An exciton in an anisotropic sheet

The reduced masses along x and y are 1 and 4/3. In effective atomic units H = ½p_x² + 0.375p_y² − 1/r. Enclose E, the second level with odd parity under x → −x and even parity under y → −y, in the 2D continuum.

Bounds are rounded outwards (lower ones down, upper ones up), and each ε up to which W ≥ 0 is proved is rounded down. Gaps and percentages come from the printed numbers.

Lowering every inverse mass to 0.75 leaves a Coulomb level with n = 5/2, so E ≥ −1/(2·0.75·2.5²) ≥ −0.10667.

To prove E ≥ ε, show that H − ε has at most one negative eigenvalue. For a share t of the kinetic energy, write H − ε = [t(p² + λ²)/2 − 1/r] + W. The bracket is diagonal in the Sturmians, which are Coulomb functions with the common exponent λ and ⟨1/r⟩ = 1. Its entries are tλn − 1, with n = radial nodes + |m| + ½, so only the first few are negative. W is a sum of squares ‖Xψ‖². Projecting each Xψ on a few Sturmians can only lower it, and leaves a finite matrix (Bazley–Fox).

Take t = 0.75, λ = 0.49 and ε = −0.09004, so that W = 0.125p_x² + 0.0000025. Drop the last term, which is positive. Let c₁ to c₉ be ψ's coefficients on (n, abs(m)) = (3/2, 1), (5/2, 1), (7/2, 1), (7/2, 3), (9/2, 1), (9/2, 3), (11/2, 1), (11/2, 3), (11/2, 5). The bracket is nonnegative on all others, and on these it gives
  −0.44875c₁² − 0.08125c₂² + 0.28625c₃² + 0.28625c₄² + 0.65375c₅² + 0.65375c₆² + 1.02125c₇² + 1.02125c₈² + 1.02125c₉².
Projected on n ≤ 9/2, the term in p_x² adds
  0.06825(c₁ + (25√3/78)c₂ − (7√6/312)c₃ − 0.4966c₄ − (3√10/104)c₅ − (3√70/104)c₆ − (√15/78)c₇ − (√70/78)c₈)²
  + 0.08834(c₂ + (9√2/20)c₃ + (√30/100)c₄ − (3√30/100)c₅ − 0.4347c₆ − (√5/25)c₇ − (√210/75)c₈)²
  + 0.1034(c₃ + (√15/45)c₄ + (7√15/45)c₅ + (√105/135)c₆ − (2√10/45)c₇ − 0.3036c₈)²
  + 0.08337(c₄ + (3√7/49)c₆ − (2√7/49)c₈ − (6√35/49)c₉)²
  + 0.1072(c₅ + (√7/21)c₆ + (√6/3)c₇ + (2√7/21)c₈)²
  + 0.04375(c₆ + (1/2)c₈ + (√5/10)c₉)²
  + 0.03063(c₇)²
  + 0.03063(c₈)²
  + 0.03063(c₉)².
The sum has the diagonal −0.381, 0.0281, 0.426, 0.387, 0.801, 0.723, 1.13, 1.08, 1.10. Eliminating c₉ down to c₁ gives the pivots 1.10, 1.08, 1.13, 0.722, 0.795, 0.383, 0.419, 0.017, −0.459. With only one negative pivot, E ≥ −0.09004.

Now every square is projected on n ≤ N + 1 and abs(m) ≤ max abs(m) + 1. The upper bound is Rayleigh–Ritz's on n ≤ N, with its own λ, and both are checked in interval arithmetic.
N | max abs(m) | functions | λ | t | lower | upper | gap/binding | seconds, given λ
5/2 | 2 | 2 | 0.5 | 0.7 | −0.0876 | −0.0849 | 0.031 | 0.02
7/2 | 3 | 4 | 0.45 | 0.74 | −0.08684 | −0.08544 | 0.016 | 0.02
11/2 | 5 | 9 | 0.45 | 0.74 | −0.08623 | −0.085961 | 0.0031 | 0.02
15/2 | 7 | 16 | 0.8 | 0.26 | −0.086080 | −0.0859954 | 9.8e-4 | 0.02
21/2 | 10 | 30 | 1 | 0.17 | −0.086014 | −0.0859996 | 1.7e-4 | 0.02
29/2 | 11 | 54 | 1.2 | 0.11 | −0.0860030 | −0.08600012 | 3.3e-5 | 0.02
41/2 | 13 | 98 | 1.5 | 0.076 | −0.08600069 | −0.086000199 | 5.7e-6 | 0.03
57/2 | 16 | 168 | 1.5 | 0.076 | −0.086000272 | −0.086000207 | 7.6e-7 | 0.05
The binding energy obeys 0.086000207 ≤ −E ≤ 0.086000272, and relative gaps use its lower end. The earlier lower bounds fall short of the best upper one by 24% (heaviest mass) and 4.7% (the worked projection).

At N = 29/2 and ε = −0.0860030, W = 0.445p_x² + 0.32p_y² + 0.006803. Without the term in p_x², the bound is −0.47; without p_y², the bound is −0.151.

Keeping only the lowest angular momenta, at N = 29/2 and the same λ, with t searched afresh:
max abs(m) | its weight in ψ at N = 57/2 (uncertified) | lower | upper
1 | 0.9955 | −0.110 | −0.0853
3 | 0.0044 | −0.086013 | −0.0859921
5 | 3.2e-5 | −0.0860031 | −0.08600006
7 | 1.8e-7 | −0.0860030 | −0.08600012
9 | 9.2e-10 | −0.0860030 | −0.08600012

At N = 29/2 and λ = 1.2, a small t leaves more Sturmians with tλn < 1, and a large t makes W ≥ 0 fail sooner:
t | 1/(tλ) | W ≥ 0 is proved up to ε = | lower
0.01 | 83.3 | −0.00720 | none found
0.03 | 27.8 | −0.02160 | none found
0.06 | 13.9 | −0.04320 | −0.0860040
0.11 | 7.58 | −0.07920 | −0.0860030
0.22 | 3.79 | −0.15840 | −0.1585

The best Ritz function's moments (uncertified) are ⟨1/r⟩ ≈ 0.172, ⟨x²⟩ ≈ 61.3, ⟨y²⟩ ≈ 19.7, ⟨p_x²⟩ ≈ 0.128 and ⟨p_y²⟩ ≈ 0.0582.

Other levels, bounded the same way:
sector | level | lower | upper | level − E ≥ | ≤
even in x, even in y | 1 | −2.30499 | −2.30468 | −2.21899 | −2.21867
even in x, odd in y | 1 | −0.275029 | −0.275026 | −0.189029 | −0.189025
odd in x, odd in y | 1 | −0.092016 | −0.092014 | −0.006016 | −0.006013
odd in x, even in y | 1 | −0.238216 | −0.238192 | −0.152216 | −0.152191

Varying the mass along y:
mass along y | binding at least | at most
0.4 | 0.063330 | 0.063337
14/15 | 0.078632 | 0.078636
4/3 | 0.086000 | 0.086001
28/15 | 0.093809 | 0.093813